The order of the low levels of Be₂Li⁹⁺ (line, R = 0.5 bohr)

Two electrons move in the continuum around fixed nuclei: Be(1), Li and Be(2) lie on a line in that order, with spacing R, where R = 0.5. In atomic units Ĥ = h₁ + h₂ + 1/r₁₂, with h = −∇²/2 − 4/r_Be(1) − 3/r_Li − 4/r_Be(2). Energies omit the nuclear repulsion, 2·12/0.5 + 16/1 = 64. The point group is D∞h, of whose rotations about the z axis only multiples of 45° are used to sort the states. Levels are numbered 1¹Σg⁺, 2¹Σg⁺, … in each sector. How much of their order can be proved?

Bounds are rounded outwards (lower ones down, upper ones up). Gaps come from the printed numbers.

The states of h below −4.7 are counted by the eigenvalues above 1 of its Birman–Schwinger kernel. Expanding that in 1518 Sturmians, with a bound on the rest, shows that eigenvalue number 15 is at most 0.95, so there are only 14: 4×σg + 2×σu + 2×πu + πg + δg. Gaussian orbitals |i⟩ approximate those, and 3×σg + 2×σu + πg + 2×πu + δg more allow for correlation. Bounds on their residuals prove h ≥ Σ eᵢ|i⟩⟨i| − 4.7(1 − P), where P projects on all 27. These are the main ones used below, with their radius about the centre of charge, their mean inverse distance from each kind of centre (which shows where they sit) and their e:

orbital | √⟨r²⟩ | ⟨1/r_Be(1)⟩ | ⟨1/r_Li⟩ | e
1σg | 0.454 | 2.37 | 3.32 | −20.730
1σu | 0.600 | 2.84 | 1.97 | −16.768
2σg | 0.716 | 2.13 | 2.55 | −10.664
1πu | 0.756 | 1.38 | 1.69 | −10.058
3σg | 1.1 | 1.21 | 1.23 | −7.845
1πg | 1.1 | 1.19 | 1.15 | −6.778
2σu | 1.3 | 1.08 | 0.98 | −6.567

Without repulsion a configuration has its bare energy, the sum of its e. A state with an electron outside P is only known to lie above −20.730 − 4.7 = −25.430, a ceiling on every bound from these orbitals. Bazley's projection restores part of the repulsion: by Cauchy–Schwarz, 1/r₁₂ is at least the operator that is (Q r₁₂ Q)⁻¹ on a set Q of configurations and 0 elsewhere, so that replacement lowers every level. Here Q holds all 729 products, and the true Ĥ in the same space gives upper bounds (13 s). Each gap is relative to the level's distance below the one-electron ion at −20.729.

level | leading configuration (uncertified) | its bare energy | lower | upper | gap
1¹Σg⁺ | (1σg)² 99% | −20.730 − 20.730 = −41.460 | −39.403 | −39.288 | 0.62%
1³Σu⁺ | 1σg 1σu over 99% | −20.730 − 16.768 = −37.498 | −36.196 | −36.179 | 0.11%
1¹Σu⁺ | 1σg 1σu 99% | −20.730 − 16.768 = −37.498 | −35.211 | −35.030 | 1.3%
2¹Σg⁺ | (1σu)² 93% | −16.768 − 16.768 = −33.536 | −31.798 | −31.678 | 1.1%
1³Σg⁺ | 1σg 2σg over 99% | −20.730 − 10.664 = −31.394 | −29.973 | −29.942 | 0.34%
1³Πu | 1σg 1πu over 99% | −20.730 − 10.058 = −30.788 | −29.493 | −29.470 | 0.26%
3¹Σg⁺ | 1σg 2σg 93% | −20.730 − 10.664 = −31.394 | −29.405 | −29.210 | 2.3%
1¹Πu | 1σg 1πu 98% | −20.730 − 10.058 = −30.788 | −29.264 | −29.191 | 0.86%
2³Σg⁺ | 1σg 3σg over 99% | −20.730 − 7.845 = −28.575 | −27.543 | −27.516 | 0.40%
4¹Σg⁺ | 1σg 3σg 98% | −20.730 − 7.845 = −28.575 | −27.454 | −27.386 | 1.0%
1¹Πg | 1σg 1πg 91% | −20.730 − 6.778 = −27.508 | −26.483 | −26.441 | 0.74%
1³Πg | 1σg 1πg 97% | −20.730 − 6.778 = −27.508 | −26.480 | −26.439 | 0.72%
2³Σu⁺ | 1σg 2σu 98% | −20.730 − 6.567 = −27.297 | −26.438 | −26.411 | 0.48%
2¹Σu⁺ | 1σg 2σu 97% | −20.730 − 6.567 = −27.297 | −26.382 | −26.322 | 1.1%
3³Σu⁺ | 1σu 2σg 98% | −16.768 − 10.664 = −27.432 | −26.177 | −26.142 | 0.65%

The same calculation puts every other level at −25.578 or above, so exactly 6·1 + 2·2 + 5·3 + 2·6 = 37 states lie lower, counting each level's spin and spatial degeneracy. The proved order is 1¹Σg⁺ < 1³Σu⁺ < 1¹Σu⁺ < 2¹Σg⁺ < 1³Σg⁺ < 1³Πu < {3¹Σg⁺, 1¹Πu} < 2³Σg⁺ < 4¹Σg⁺ < {1¹Πg, 1³Πg} < 2³Σu⁺ < 2¹Σu⁺ < 3³Σu⁺, with overlapping enclosures in braces. Repulsion puts 1³Πu below 3¹Σg⁺, although 1σg 1πu starts 0.606 above 1σg 2σg.

Separate Temple–Lehmann bounds with correlated Gaussians narrow 1¹Σg⁺ to [−39.2943461, −39.2943238], 1³Σu⁺ to [−36.1806391, −36.1806272] and 1¹Σu⁺ to [−35.0397467, −35.0397280].

Where one configuration makes up at least half of both a triplet and a singlet of the same symmetry, the best of these enclosures test Hund's rule. The means are those of the pure configuration in each spin:

configuration | levels | ⟨r₁₂⟩ | ⟨1/r₁₂⟩ | singlet − triplet | lower level
1σg 1σu | 1³Σu⁺, 1¹Σu⁺ | 0.853, 0.516 | 1.34, 2.57 | [1.1408805, 1.1409111] | triplet
1σg 2σg | 1³Σg⁺, 3¹Σg⁺ | 0.791, 0.729 | 1.48, 2.17 | [0.537, 0.763] | triplet
1σg 1πu | 1³Πu, 1¹Πu | 0.867, 0.768 | 1.35, 1.68 | [0.206, 0.302] | triplet
1σg 3σg | 2³Σg⁺, 4¹Σg⁺ | 1.08, 1.07 | 1.07, 1.21 | [0.062, 0.157] | triplet
1σg 1πg | 1³Πg, 1¹Πg | 1.07, 1.06 | 1.11, 1.20 | [−0.044, 0.039] | undecided
1σg 2σu | 2³Σu⁺, 2¹Σu⁺ | 1.31, 1.30 | 0.906, 1.02 | [0.029, 0.116] | triplet